A moment bootstrap for the spinless model with two repulsions on the honeycomb lattice at n = 1/2

Spinless fermions move on an infinite two-dimensional lattice with sites A and B in each cell. Each cell's bonds, with the far end's cell offset in brackets, are of two types:
  α: A–B, B–A(1,0), B–A(0,1), with t = 1, V = 6
  β (farther pairs): A–A(1,0), B–B(1,0), A–A(0,1), B–B(0,1), A–A(1,−1), B–B(1,−1), with t = 0, V = 3
Each site has nine bonds.

  H = Σ_bonds [−t T_ij + V q_i q_j],

with T_ij = c†_i c_j + h.c. and q_i = n_i − ½. There are n = 1/2 fermions per site, or 1 per cell, and e is the ground-state energy per site. Which families of operators raise the lower bound on e most?

Bounds on e are rounded outwards (lower ones down, upper ones up), and a tiny safety margin can shift even round values. Gaps and percentages come from the rounded bounds.

For any operators O_a, the matrix ⟨O_a† O_b⟩ is positive semidefinite. The expectation values (moments) of a ground state averaged over the symmetries of H, particle–hole included, obey this. So the least energy of all symmetric moments that do, and that have the given density, is a lower bound, which a sum of squares certifies. Sites are named by position, so B10 is site B of cell (1,0). The equation of motion
  [c(A11), H] = −[c(B01) + c(B10) + c(B11)] + 3 [q(A01) + q(A02) + q(A10) + q(A12) + q(A20) + q(A21)] c(A11) + 6 [q(B01) + q(B10) + q(B11)] c(A11)
suggests which O to try.

Positive density matrices on single bonds, kept throughout, give e ≥ −6.0001. At that optimum the amplitudes g = ⟨c†_i c_j⟩ around a site have Σg² = 3 × 0.500² + 6 × 0.000² ≈ 0.750, above Pauli's limit ⟨n⟩(1 − ⟨n⟩) = 0.500 × 0.500 ≈ 0.250. Operators are taken from windows: those of radius 0 to 2, counted in bonds, around the sites A00 B00 A01 A10 hold 4, 19 and 46 sites. Taking as O every c_i and c†_i in the largest window gives −5.2907. With windows of radius 0, 1 and 2 this bound is −5.3661, −5.3010 and −5.2907.

Upper bounds come from trial states. Uncorrelated sites, filled at random, have energy 0. A Hartree–Fock state in a doubled cell (densities that differ by up to 0.89 on equivalent sites) gives e ≤ −1.6649. Separate strips holding 22/27 of the bonds, in matrix-product states of bond dimension 50, give e ≤ −1.5249. A gap is the distance from a lower bound to −1.6649, relative to the energy 1.6649 gained over the uncorrelated sites.

Each round now tries every remaining family and keeps the best. One-site operators fill the window of radius 2, and the others that of radius 1, which has 57 bonds. Here a pair i, j is a bond; l is two bonds from i. Adjoints are included. The 7-site ρ is the density matrix of the sites A00 B00 A01 B01 A10 B10 A11. A ground state also has ⟨[H, O]⟩ = 0, which is tried for number-conserving O of low degree whose equation needs no new moments. Trials above a size limit were skipped. Each entry is the rise of the rounded lower bound, in percent of the distance 3.6258 from −5.2907 to the upper bound, and 0 stands for anything under 0.05.
family | new moments at first | round 1 | round 2 | round 3
{n_i, c†_i c_j} | 169 | 95.5 | kept | kept
c_i c_j | 54 | 21.8 | 0 | 0
q_i c_j | 210 | 94.3 | 0.5 | 0.2
q_i q_j | 80 | 82.7 | 0.1 | 0
c†_i c_l | 216 | 0 | not tried | not tried
c_i c_l | 124 | 0 | 0 | 0
q_i c_l | 470 | 79.6 | 0.2 | 0
7-site ρ | 359 | 93.0 | 0.5 | kept
⟨[H, O]⟩ = 0 | 0 | no equations | no equations | no equations
Most of what q_i c_j offered in round 1 is also supplied by {n_i, c†_i c_j}. Most of what 7-site ρ offered in round 1 is also supplied by {n_i, c†_i c_j}.

In the ladder each row adds to those above it. The last columns are some uncertified means at one optimum. Sums and limits use their unrounded values.
added | moments | largest matrix | seconds for this solve alone | lower bound | gap | T_ij on α | q_i q_j on α | q_i q_j on β | Σg² | Pauli's limit
bonds only | 3 | 2 | <0.1 | −6.0001 | 260% | 1.000 | −0.250 | −0.250 | 0.750 | 0.250
c_i | 17 | 46 | <0.1 | −5.2907 | 218% | 0.527 | −0.250 | −0.250 | 0.208 | 0.250
{n_i, c†_i c_j} | 186 | 161 | 0.8 | −1.8294 | 9.9% | 0.390 | −0.090 | −0.049 | 0.114 | 0.250
7-site ρ | 516 | 161 | 1 | −1.8100 | 8.7% | 0.385 | −0.088 | −0.049 | 0.111 | 0.250
q_i c_j | 680 | 161 | 2 | −1.8021 | 8.2% | 0.374 | −0.091 | −0.047 | 0.105 | 0.250
all the others at once | 1871 | 368 | 29 | −1.7888 | 7.4% | 0.355 | −0.090 | −0.050 | 0.095 | 0.250

From the bound −1.8021 after round 3, leaving out {n_i, c†_i c_j} costs 0.0505; 7-site ρ costs 0.0080; c_i costs 0.0079; q_i c_j costs 0.0079.

The gap 0.1239 of the best bound splits among the terms of H by the difference of their uncertified means:
term | coefficient per site | mean in the bound | in the best trial state | part of the gap
T_ij on α bonds | −1.5 | 0.3554 | 0.2169 | 0.208
q_i q_j on α bonds | 9 | −0.0897 | −0.0825 | 0.065
q_i q_j on β bonds | 9 | −0.0498 | −0.0663 | −0.149

Result: −1.7888 ≤ e ≤ −1.6649, a gap of 7.4%.